A spin-1 Coulomb problem with Rashba coupling, in an in-plane Zeeman field

In effective atomic units, H = ½p² + 0.25(S_xp_y − S_yp_x) − 0.25S_x − 1/r, with spin-1 matrices S. Enclose E, the second level with even parity under x → −x combined with 2S_x² − 1, in the 2D continuum.

Bounds are rounded outwards (lower ones down, upper ones up), and each ε up to which W ≥ 0 is proved is rounded down. Gaps and percentages come from the printed numbers.

Without the attraction, H₀ has the lowest band ½p² − √((0.25p_y − 0.25)² + (0.25p_x)²). At its minimum the spin lies along the field, and the energy is E₀ = −0.25²/2 − 0.25 = −9/32. Below, a label (m, spin) stands for its normalized projection on the mirror sector, so that m = 0 with +1 has the spinor (|+1⟩ + |−1⟩)/√2.

Giving 0.44p² to the attraction puts its second level in this sector, n = 1/2, at −2/0.88. Then the band of H₀ − 0.44p² starts at −0.25²/0.24 − 0.25 = −49/96. Together, E ≥ −2.784.

To prove E ≥ ε, show that H − ε has at most one negative eigenvalue. For a share t of the kinetic energy, write H − ε = [t(p² + λ²)/2 − 1/r] + W. The bracket is diagonal in the Sturmians, which are Coulomb functions with the common exponent λ and ⟨1/r⟩ = 1. Its entries are tλn − 1, with n = radial nodes + |m| + ½, so only the first few are negative. If W ≥ 0, then W ≥ WP(PWP)⁻¹PW for any projector P (Aronszajn), and with P on a few Sturmians that leaves a finite matrix. For one function φ, with w = ⟨s, Wφ⟩ on each Sturmian s, the determinant changes sign, so that one negative eigenvalue is lifted, if ⟨φ, Wφ⟩ + Σw²/(tλn − 1) < 0. Sturmians left out of a table have w = 0.

Take t = 0.88, λ = 1.8 and ε = −1.98. Then the band of H₀ − 0.44p² starts at −0.25²/0.24 − 0.25 = −49/96. That is at least ε + tλ²/2 = −0.5544, so W ≥ 0. For the single Sturmian φ with n, m, spin = 1/2, 0, +1,
  Wφ = [0.108/r + 0.36 + 0.25(S_xp_y − S_yp_x) − 0.25S_x]φ.
The table has each operator's element between s and φ at λ = 1. By scaling, w is their sum with the weights 0.36/1.8 = 0.2, 0.25 and −0.25/1.8 ≈ −0.13889, plus 0.108 for s = φ.
s (n, m, spin) | overlap | S_xp_y − S_yp_x | S_x | w | tλn − 1 | w²/(tλn − 1)
1/2, 0, +1 | 1/2 | 0 | 0 | 0.2080 | −0.208 | −0.2080
1/2, 0, 0 | 0 | 0 | 1/2 | −0.06945 | −0.208 | −0.02319
3/2, 0, +1 | −1/2 | 0 | 0 | −0.1000 | 1.376 | 0.007267
3/2, 0, 0 | 0 | 0 | −1/2 | 0.06945 | 1.376 | 0.003505
3/2, 1, 0 | 0 | 1/2 | 0 | 0.1250 | 1.376 | 0.01136
The last column and ⟨φ, Wφ⟩ = 0.2080 add up to −0.0011 < 0. That lifts one of the two negative eigenvalues, so E ≥ −1.98.

A mixture φ = Σ c·s does better, at t = 0.71, λ = 2 and ε = −1.8. Then the band of H₀ − 0.355p² starts at −0.25²/0.58 − 0.25 = −83/232. That covers ε + tλ²/2 = −0.38. With ⟨X⟩ for ⟨s, Xφ⟩ at λ = 2,
  w = ⟨s, Wφ⟩ = 0.58·n·c − 0.2⟨1⟩ + 0.25⟨S_xp_y − S_yp_x⟩ − 0.25⟨S_x⟩.
s (n, m, spin) | c | ⟨1⟩ | ⟨S_xp_y − S_yp_x⟩ | ⟨S_x⟩ | w | tλn − 1 | w²/(tλn − 1)
1/2, 0, +1 | 15 | 3.7500 | −0.50000 | −3.5000 | 4.3500 | −0.29 | −65.250
1/2, 0, 0 | −14 | −3.5000 | 0.70711 | 3.7500 | −4.1207 | −0.29 | −58.552
3/2, 0, +1 | 0 | −3.7500 | 0 | 3.5000 | −0.12500 | 1.13 | 0.0138
3/2, 0, 0 | 0 | 3.5000 | 0 | −3.7500 | 0.23750 | 1.13 | 0.0499
3/2, 1, +1 | 0 | 0 | 0 | −0.53033 | 0.13258 | 1.13 | 0.0156
3/2, 1, 0 | −1 | −0.75000 | 7.5000 | 0.53033 | 1.0224 | 1.13 | 0.925
3/2, 1, −1 | 1 | 0.75000 | −9.8995 | −0.53033 | −1.6223 | 1.13 | 2.3291
5/2, 0, +1 | 0 | 0 | 0.50000 | 0 | 0.12500 | 2.55 | 0.00613
5/2, 0, 0 | 0 | 0 | −0.70711 | 0 | −0.17678 | 2.55 | 0.0123
5/2, 1, +1 | 0 | 0 | 0 | 0.306186 | −0.076547 | 2.55 | 0.00230
5/2, 1, 0 | 0 | 0.43301 | 0 | −0.30619 | −0.010055 | 2.55 | 3.96e-5
5/2, 1, −1 | 0 | −0.43301 | 0 | 0.30619 | 0.010055 | 2.55 | 3.96e-5
5/2, 2, −1 | 0 | 0 | −1.2247 | 0 | −0.30618 | 2.55 | 0.0368
Here Σ cw = 120.3 and the last column sums to −120.4. Their total is negative, so E ≥ −1.8.

Now P takes all Sturmians with n ≤ N. The upper bound is Rayleigh–Ritz's in the same shells, with its own λ, and both are checked in interval arithmetic.
N | functions | λ | t | lower | upper | gap/binding | seconds, given λ
1/2 | 2 | 1.9 | 0.78 | −1.826 | −1.750 | 0.050 | 0.009
3/2 | 7 | 1.9 | 0.77 | −1.79793 | −1.79724 | 4.5e-4 | 0.009
5/2 | 15 | 1.9 | 0.77 | −1.79774118 | −1.7977378 | 2.2e-6 | 0.01
9/2 | 40 | 1.9 | 0.77 | −1.79774023929 | −1.79774023916 | 8.6e-11 | 0.01
The binding energy obeys 1.51649023916 ≤ E₀ − E ≤ 1.51649023929, and relative gaps use its lower end. The earlier lower bounds fall short of the best upper one by 65% (shared kinetic energy), 12% (one-function projection) and 0.15% (mixture).

At N = 3/2 and λ = 1.9, a small t leaves more Sturmians with tλn < 1, and a large t makes W ≥ 0 fail sooner:
t | 1/(tλ) | W ≥ 0 is proved up to ε = | lower
0.08 | 6.58 | −0.429 | none found
0.2 | 2.63 | −0.651 | none found
0.4 | 1.32 | −1.025 | −1.7994
0.77 | 0.684 | −1.776 | −1.79793
0.88 | 0.598 | −2.099 | −2.099

The best Ritz function's moments (uncertified) are ⟨1/r⟩ ≈ 4.00, ⟨r⟩ ≈ 0.501, ⟨S_xp_y − S_yp_x⟩ ≈ −0.376 and ⟨S_x⟩ ≈ −0.991. The weights of abs(m) = 0 and 1 are 0.9820 and 0.0179, with the rest at higher abs(m).

Other levels, bounded the same way:
sector | level | lower | upper | level − E ≥ | ≤
odd mirror parity | 1 | −2.0318 | −2.0317 | −0.2341 | −0.2339
even mirror parity | 1 | −2.2958 | −2.2957 | −0.4981 | −0.4979

Varying the Zeeman field:
Zeeman field | E₀ | binding at least | at most
0 | −0.03125 | 2.0001 | 2.0002
0.125 | −5/32 | 1.7651 | 1.7652
0.25 | −9/32 | 1.5164 | 1.5165
0.5 | −0.53125 | 1.0187 | 1.0188
1 | −33/32 | 0.2261 | 0.2262